Gap of a valence-bond solid of spins 2 and 3

An infinite chain repeats the sites A, B, C, D, of spins 2, 2, 3, 3. H = Σhᵢ has P(4) on AB, P(3) + 3P(4) + 9P(5) on BC, P(4) + 3P(5) + 9P(6) on CD and P(3) + 3P(4) + 9P(5) on DA, where P(J) projects two neighbours on total spin J. Bound the bulk gap Δ.

All bounds are rounded outwards (lower ones down, upper ones up). The percentage width comes from the printed bounds, as does the percentage after “at least”, which is rounded down.

The ground state Ω has n = 1, 3, 3, 3 spin-½ singlets on AB, BC, CD, DA, which caps J at 3, 2, 3, 2, and is unique by the AKLT argument. With x = Sᵢ·Sᵢ₊₁:
AB: J = 0, 1, 2, 3, 4 has x = −6, −5, −3, 0, 4, so h = (x + 6)(x + 5)(x + 3)x/2520
BC, DA: J = 1, 2, 3, 4, 5 has x = −8, −6, −3, 1, 6, so h = (x + 8)(x + 6)(5x² − 26x + 381)/7560
CD: J = 0, 1, 2, 3, 4, 5, 6 has x = −12, −11, −9, −6, −2, 3, 9, so h = (x + 12)(x + 11)(x + 9)(x + 6)(5x² − 71x + 333)/1247400

Upper bounds. The single mode ΣuᵢSᵢᶻΩ is orthogonal to Ω. Sᵢᶻ raises a bond's total spin J by at most 1, so the bond costs K|uᵢ − uᵢ₊₁|², with K the product of the top J's probability, the mean squared matrix element and the first penalty. Correlations are ⟨SᵢᶻSⱼᶻ⟩ = (Sᵢ+1)(Sⱼ+1)/3 times −n/(n+2) for each bond between.
bond | J: probability | squared element | K | −n/(n+2)
AB | 0: 1/10, 1: 27/100, 2: 7/20, 3: 7/25 | 3 → 4: 3/7 | 3/25 | −1/3
BC | 1: 3/5, 2: 2/5 | 2 → 3: 6/5 | 12/25 | −3/5
CD | 0: 1/7, 1: 12/35, 2: 12/35, 3: 6/35 | 3 → 4: 11/7 | 66/245 | −3/5
DA | 1: 3/5, 2: 2/5 | 2 → 3: 6/5 | 12/25 | −3/5
For uᵢ = (−1)ⁱ a cell has energy 6612/1225 and squared norm 1406/29, so Δ ≤ 0.112. Multiplying uᵢ by 1, 1, 2, 2 on A, B, C, D changes these to 16452/1225 and 3606/29, so Δ ≤ 0.109. Optimizing a plane wave that alters Ω's matrix-product tensors on 1, 2 sites (34, 180 parameters, 0.2 s) gives Δ ≤ 0.102, 0.0771 at a phase per cell of 0. On 1 site, waves with Sᶻ = 0, 1, 2 give 0.102, 0.102, 0.336.

On three sites the penalized spins of the two bonds overlap by 6j symbols. The lowest sectors of h₁ + h₂ with several states in which both bonds can be penalized:
sites | total spin | bond spins | overlaps | least nonzero level
ABC | 2 | 4 × 3,4 | [[√21/14,1/14]] | 98E³ − 490E² + 674E − 261 = 0, E = 0.6694
ABC | 3 | 4 × 3,4,5 | [[√385/35,√55/35,√5/70]] | 980E⁴ − 13720E³ + 50511E² − 59628E + 16929 = 0, E = 0.4122
ABC | 4 | 4 × 3,4,5 | [[√231/21,3/7,1/√84]] | 588E⁴ − 8232E³ + 29881E² − 31620E + 4455 = 0, E = 0.1657
BCD | 2 | 3,4,5 × 4 | [[√385/35], [√55/35], [√5/70]] | 980E⁴ − 13720E³ + 50511E² − 59628E + 16929 = 0, E = 0.4122
BCD | 3 | 3,4,5 × 4,5 | [[√77/14,√77/21], [1/2,1/7], [1/7,1/42]] | 0.1017
BCD | 4 | 3,4,5 × 4,5,6 | [[√231/154,2/3,√286/66], [69√55/770,4√105/105,√(13/2310)], [3√2145/385,√455/210,1/√6930]] | 0.6489
DAB has the same least levels as ABC.
CDA has the same least levels as BCD.
Over all sectors, listed or not, the nonzero levels are at least 0.1656 on ABC and DAB; 0.1017 on BCD and CDA. As H² ≥ Σ(hᵢ + hᵢ₊₁)² − Σhᵢ², and h² is at most its largest weight times h, H² ≥ γH holds with γ, set by CD, equal to 0.1017 + 0.1017 − 9, which is not positive.

Lower bounds. Let εₘ be the least nonzero level of m consecutive terms with open ends. Terms more than 1 apart commute, so their products are ≥ 0, and ‖h‖ ≤ 9. Squaring the block and adding its translates, as Knabe did, then gives Δ ≥ (mεₘ − 9)/(m − 1), which no length below makes positive. More flexibly, a semidefinite program makes Σᵢⱼhᵢhⱼ/(m − |i − j|) − γΣhᵢ/m + Y⊗1 − 1⊗Y ≥ 0 on the block, where Y acts on the excited states of m − 1 terms, within each total spin. Over all translates Y cancels and only distant products are missing, so H² ≥ γH and Δ ≥ γ.
m | largest matrix | εₘ ≥ | its total spin and sites | unknowns in Y | γ | seconds
2 | 5 | 0.1017 | 3, BCD | 10 | fails (≈ −0.94) | 0.1
3 | 22 | 0.0877 | 1, BCDA | 206 | fails (≈ −0.054) | 0.6
4 | 120 | 0.0870 | 3, ABCDA | 4585 | 0.0648 | 32

What mattered at m = 4. Each version of that inequality is limited by a worst block state (uncertified), whose products at distance 0, 1, … add up to about the best γ, in units of its energy.
version | % of its energy in the leading parts of h | products by distance | γ
Y = 0 | CD(4): 37, BC(3): 22, DA(3): 22, AB(4): 11, the rest: 8 | 1.174, −1.502, 0.141, 0.002 | none
no products beyond distance 1 | CD(4): 32, BC(3): 20, DA(3): 20, AB(4): 17, the rest: 11 | 1.235, −1.518 | none
full | CD(4): 39, BC(3): 21, DA(3): 21, AB(4): 14, the rest: 5 | 1.1067, −1.2311, 0.1859, 0.0033 | 0.0648

So 0.0648 ≤ Δ ≤ 0.0771, a width of 16% of the upper bound. The bound from the best explicit u above is too high by at least 41%.